Model of an ion on its second red and first blue sidebands: fourth level of a sector

A doublet (σz = ±1, σ₊ = σ₋† = |↑⟩⟨↓|) couples to an untruncated oscillator a. In units of a's quantum,
H = a†a + σz + 0.1(a²σ₊ + a†²σ₋) + (a†σ₊ + aσ₋).
Enclose the fourth-lowest eigenvalue E among the states that H connects to |0,↓⟩ (no quanta).

Bounds are rounded outwards (lower ones down, upper ones up). Gaps come from the printed numbers.

a²σ₊ annihilates |0,↓⟩, and a†σ₊ and a†²σ₋ alternately generate |0,↓⟩, |1,↑⟩, |3,↓⟩, |4,↑⟩, |6,↓⟩, …. In this chain d(n) = ⟨n|H|n⟩ and β(n) = ⟨n−1|H|n⟩², counting sites from 0.
|3j,↓⟩: d(2j) = 3j − 1, β(2j) = 0.01(3j)(3j−1).
|3j+1,↑⟩: d(2j+1) = (3j+1) + 1 = 3j + 2, β(2j+1) = 3j+1.
Thus d = −1, 2, 2, 5, 5, 8, 8, 11, … and β = 0, 1, 0.06, 4, 0.3, 7, 0.72, 10, ….

For any weight q > 0, a link can lower the energy by at most qψ(n)² + (β/q)ψ(n−1)², by a completed square. So H ≥ diag R, with R(n) = d(n) − q(n) − β(n+1)/q(n+1) and q(0) = 0. For the tail, q(2j) = 0.32(3j) and q(2j+1) = 0.625(3j+1) give
R(2j) = 3j − 1 − 0.32(3j) − 1.6 = 2.04j − 2.6,
R(2j+1) = 3j + 2 − 0.625(3j+1) − 0.03125(3j+2) = 1.03125j + 1.3125.
Beyond site 8, R(n) ≥ R(9) = 5.4375 ≥ x = 3.354, so there the pivots of H − x, eliminated inwards by p(n) = d(n) − x − β(n+1)/p(n+1), are at least q(n). From q(9) = 8.125, rounding down:
p(8): 7.646 − 13/8.125 → 6.046
p(7): 7.646 − 1.32/6.046 → 7.427
p(6): 4.646 − 10/7.427 → 3.299
p(5): 4.646 − 0.72/3.299 → 4.427
p(4): 1.646 − 7/4.427 → 0.064
p(3): 1.646 − 0.3/0.064 → −3.042
p(2): −1.354 + 4/3.042 → −0.04
p(1): −1.354 + 0.06/0.04 → 0.146
p(0): −4.354 − 1/0.146 → −11.204
With three negative pivots, Sylvester's law of inertia allows at most three levels below x, so E ≥ 3.354.

Cutting the chain after site 8 can only raise each level (Ritz). At x = 3.356, rounding up:
p(8): 7.644 → 7.644
p(7): 7.644 − 1.32/7.644 → 7.472
p(6): 4.644 − 10/7.472 → 3.306
p(5): 4.644 − 0.72/3.306 → 4.427
p(4): 1.644 − 7/4.427 → 0.063
p(3): 1.644 − 0.3/0.063 → −3.117
p(2): −1.356 + 4/3.117 → −0.072
p(1): −1.356 + 0.06/0.072 → −0.522
p(0): −4.356 + 1/0.522 → −2.44
Four are negative, so E < 3.356.

Likewise, with more digits and enough sites to converge, for levels 1 to 5:
level | uncoupled | lower | upper
1 | −1 | −1.3047 | −1.3046
2 | 2 | 0.9494 | 0.9495
3 | 2 | 2.3308 | 2.3309
4 | 5 | 3.3551 | 3.3552
5 | 5 | 5.8021 | 5.8022
Levels 3 and 4 stay at least 1.02 apart.

Levels 3 to 5 have the mean spacing D ≈ 1.74. Each row is a separate certificate, whose pivots keep more digits than the worked ones.
last site kept | lower (pivots) | upper (chain cut there) | gap/D | time
3 | 1.48 (tail) | 6.01 | 2.6 | 3 ms
4 | 3.33 | 4.82 | 0.86 | 3 ms
6 | 3.350 | 3.371 | 0.012 | 3 ms
7 | 3.3546 | 3.3558 | 6.9e-4 | 3 ms
9 | 3.3551075 | 3.3551127 | 3.0e-6 | 3 ms
11 | 3.355110107 | 3.355110121 | 8.0e-9 | 4 ms
(tail): set by the least R further out.

The uncertified eigenvector's largest weights are 69.8% on |6,↓⟩, 24.9% on |7,↑⟩ and 2.2% on |3,↓⟩, with ⟨a†a⟩ ≈ 6.22 and ⟨σz⟩ ≈ −0.474.